Weighted cluster bounds for the extended Hubbard model on the stacked honeycomb lattice at n = 1

Spin-½ electrons move on an infinite three-dimensional lattice with sites A and B in each cell. Each cell's bonds, with the far end's cell offset in brackets, are of two types:
  α: A–B, B–A(1,0,0), B–A(0,1,0), with t = 1, V = 2
  β (between layers): A–A(0,0,1), B–B(0,0,1), with t = 0.5, V = 1
Each site has five bonds.

  H = Σ_bonds [−t T_ij + V q_i q_j] + Σ_sites (U/2) q_i²,

with T_ij = Σ_σ (c†_iσ c_jσ + h.c.) and q_i = n_i − 1. Here U = 8. There is n = 1 electron per site, and e is the ground-state energy per site. How well do clusters of 2 to 8 sites bound e from below?

Bounds are rounded outwards (lower ones down, upper ones up), and levels are rounded down unless marked “about”. Unless stated otherwise, gaps and percentages come from the printed numbers.

Single bonds. Sharing each site's terms equally among its bonds writes H as a sum of two-site operators h.
  α, 3 per cell: h = −T_12 + 2 q_1 q_2 + 0.8(q_1² + q_2²). Its covalent and even ionic singlets form [[0, −2], [−2, −0.4]]. With N = 0 to 4 electrons the lowest levels are 3.6, −0.2, −0.2 − 0.2√101 ≥ −2.2100, −0.2 and 3.6.
  β, 2 per cell: h = −0.5 T_12 + q_1 q_2 + 0.8(q_1² + q_2²). Its covalent and even ionic singlets form [[0, −1], [−1, 0.6]]. The levels are 2.6, 0.3, 0.3 − 0.1√109 ≥ −0.7441, 0.3 and 2.6.
The minima add, so e ≥ [3 × (−2.21) + 2 × (−0.7441)]/2 = −4.0591.

Upper bounds come from trial states. Uncorrelated sites, filled at random so as to minimize just the on-site terms, have energy 0. A Hartree–Fock state in a doubled cell (local spins up to 0.42, hardly any net spin) gives e ≤ −0.5188. Separate rods holding 7/10 of the bonds, in matrix-product states of bond dimension 120, give e ≤ −0.4784. A gap is the distance from a lower bound to −0.5188, relative to the energy 0.5188 gained over the uncorrelated sites.

Anderson's clusters. Averaging a ground state over the lattice's symmetries keeps its energy and gives equivalent terms equal means. All sites are equivalent. So if a cluster operator h has the same total coefficient, for each type of term, as one cell of H, then 2e = ⟨h⟩, which is at least the lowest level λ of h over all sectors of particle number and Sᶻ. Particle–hole symmetry makes a chemical potential unnecessary. A cluster's means refer to the lowest state of h, or to a mixture if there are several. The table gives the lower bound on e when each total is shared equally, and when the shares are optimized. Sites are named by position, so B100 is site B of cell (1,0,0).
row | sites | shape | bonds | largest sector | equal weights | optimized | gap | seconds
(a) | A000 B000 A001 | path | 1α 1β | 9 | −3.2380 | −2.6922 | 419% | <0.1
(b) | A000 B000 A001 B001 | 4-ring | 2α 2β | 36 | −2.5931 | −2.5931 | 400% | <0.1
(c) | A000 B000 B001 A010 | star | 2α 1β | 36 | −1.8835 | −1.4859 | 186% | <0.1
(d) | A000 B000 A001 B001 A010 | 4-ring, one dangling site | 3α 2β | 100 | −1.8440 | −1.4248 | 175% | 0.2
(e) | A000 B000 B001 A010 A100 | star | 3α 1β | 100 | −1.5225 | −1.1069 | 113% | 0.1
(f) | A000 B000 A001 B001 A010 A011 | two 4-rings | 4α 3β | 400 | −1.6319 | −1.4100 | 172% | 0.3
(g) | B000 A001 B001 B002 A011 A101 | star | 3α 2β | 400 | −1.5206 | −0.9844 | 90% | 0.2
(h) | A000 B000 A001 B001 A010 A011 A100 | two 4-rings, one dangling site | 5α 3β | 1225 | −1.4276 | −1.0124 | 95% | 2
(i) | A000 B000 A001 B001 B002 A011 A101 | 4-ring, three dangling sites | 4α 3β | 1225 | −1.6423 | −0.9636 | 86% | 2
(j) | A000 B000 A001 B001 A010 A011 A100 A101 | three 4-rings | 6α 4β | 4900 | −1.3279 | −0.9811 | 89% | 4
(k) | A000 B000 A001 B001 A002 B002 A011 A101 | two 4-rings, two dangling sites | 5α 4β | 4900 | −1.6736 | −0.9512 | 83% | 6
With equal weights (f), (i) and (k) each lose to some smaller cluster. Optimized, (e) with 5 sites beats every equal-weight row. At equal size, optimized (c) beats (b), (e) beats (d), (g) beats (f), (i) beats (h) and (k) beats (j) despite having fewer bonds.

Number the sites as listed, from 1. Row (a) has bonds α 12, β 13. Its optimized weights round to
  h = −3 T_12 − T_13 + 4.62 q_1² + 3.12 q_2² + 0.26 q_3² + 6 q_1 q_2 + 2 q_1 q_3.
With 0, 1, 2, … electrons the lowest levels are about 16.00, 1.59, −5.383, −5.385, −5.383, 1.59, 16.00. The proved minimum gives e ≥ −5.3854/2 = −2.6927. A separate certificate, not shown, has less rounded coefficients, and its own minimum over all particle numbers gives −2.6922.

Row (e) has bonds α 12 24 25, β 23. Its optimized weights round to
  h = −3(T_12 + T_24 + T_25)/3 − T_23 + 2.01(q_1² + q_4² + q_5²)/3 + 5.32 q_2² + 0.67 q_3² + 6(q_1 q_2 + q_2 q_4 + q_2 q_5)/3 + 2 q_2 q_3.
The levels are about 16.00, 2.32, −2.213, −1.84, −1.88, −2.214, −1.88, −1.84, −2.213, 2.32, 16.00. The proved minimum gives e ≥ −2.2143/2 ≥ −1.1072. A separate certificate with less rounded coefficients gives −1.1069.

Row (g) has bonds α 23 35 36, β 13 34. Its optimized weights round to
  h = −3(T_23 + T_35 + T_36)/3 − (T_13 + T_34)/2 + 0.15(q_1² + q_4²)/2 + 2.81(q_2² + q_5² + q_6²)/3 + 5.04 q_3² + 6(q_2 q_3 + q_3 q_5 + q_3 q_6)/3 + 2(q_1 q_3 + q_3 q_4)/2.
The levels are about 16.00, 2.63, −1.969, −1.78, −1.970, −1.943, −1.968, −1.943, −1.970, −1.78, −1.969, 2.63, 16.00. The proved minimum gives e ≥ −1.9701/2 ≥ −0.9851. A separate certificate with less rounded coefficients gives −0.9844.

Row (k) has bonds α 12 34 47 48 56, β 13 24 35 46. In its certificate, h is the sum over rows of the coefficient times the average of the operators.
operators | equal share | mean at equal shares (uncertified) | optimized coefficient, rounded
T_ij on α bonds, total −3:
  T_12, T_56 | 2/5 | 1.88 | −0.13
  T_34 | 1/5 | 1.01 | −0.98
  T_47, T_48 | 2/5 | 1.10 | −1.89
T_ij on β bonds, total −1:
  T_13, T_35 | 1/2 | 0.18 | −0.11
  T_24, T_46 | 1/2 | 0.10 | −0.89
q_i², total 8:
  q_1², q_5² | 1/4 | 0.36 | −0.01
  q_2², q_6² | 1/4 | 0.35 | 0.37
  q_3² | 1/8 | 0.19 | 0.94
  q_4² | 1/8 | 0.44 | 5.29
  q_7², q_8² | 1/4 | 0.19 | 1.41
q_i q_j on α bonds, total 6:
  q_1 q_2, q_5 q_6 | 2/5 | −0.35 | −0.32
  q_3 q_4 | 1/5 | −0.14 | 2.28
  q_4 q_7, q_4 q_8 | 2/5 | −0.15 | 4.04
q_i q_j on β bonds, total 2:
  q_1 q_3, q_3 q_5 | 1/2 | −0.04 | 0.34
  q_2 q_4, q_4 q_6 | 1/2 | −0.05 | 1.66
The levels are about 16.00, 2.44, −1.880, −1.901, −1.902, −1.894, −1.905, −1.890, −1.902, −1.890, −1.905, −1.894, −1.902, −1.901, −1.880, 2.44, 16.00. The proved minimum gives e ≥ −1.9047/2 ≥ −0.9524. A separate certificate with less rounded coefficients gives −0.9512. Equal weights let ⟨T_12⟩ exceed ⟨T_34⟩ by 0.87, and the optimum brings both to about 0.91.

Reweighting (k) gains 0.7224, or 63% of its gap at equal weights. By the unrounded bounds of separate runs, reweighting only T_ij gives 36% of that gain, only q_i² gives 21% and only q_i q_j gives 12%. Reweighting all but T_ij gives 47%, all but q_i² gives 41% and all but q_i q_j gives 73%.

The gap 0.4324 of (k) splits among the terms of H by the difference of their uncertified means:
term | coefficient per site | mean in the bound | in the best trial state | part of the gap
T_ij on α bonds | −1.5 | 0.9091 | 0.5684 | 0.511
T_ij on β bonds | −0.5 | 0.3558 | 0.2094 | 0.073
q_i² | 4 | 0.3740 | 0.1412 | −0.931
q_i q_j on α bonds | 3 | −0.2400 | −0.0404 | 0.599
q_i q_j on β bonds | 1 | −0.1857 | −0.0055 | 0.180

Result: −0.9512 ≤ e ≤ −0.5188, a gap of 83%. The lower bound comes from the separate certificate for row (k).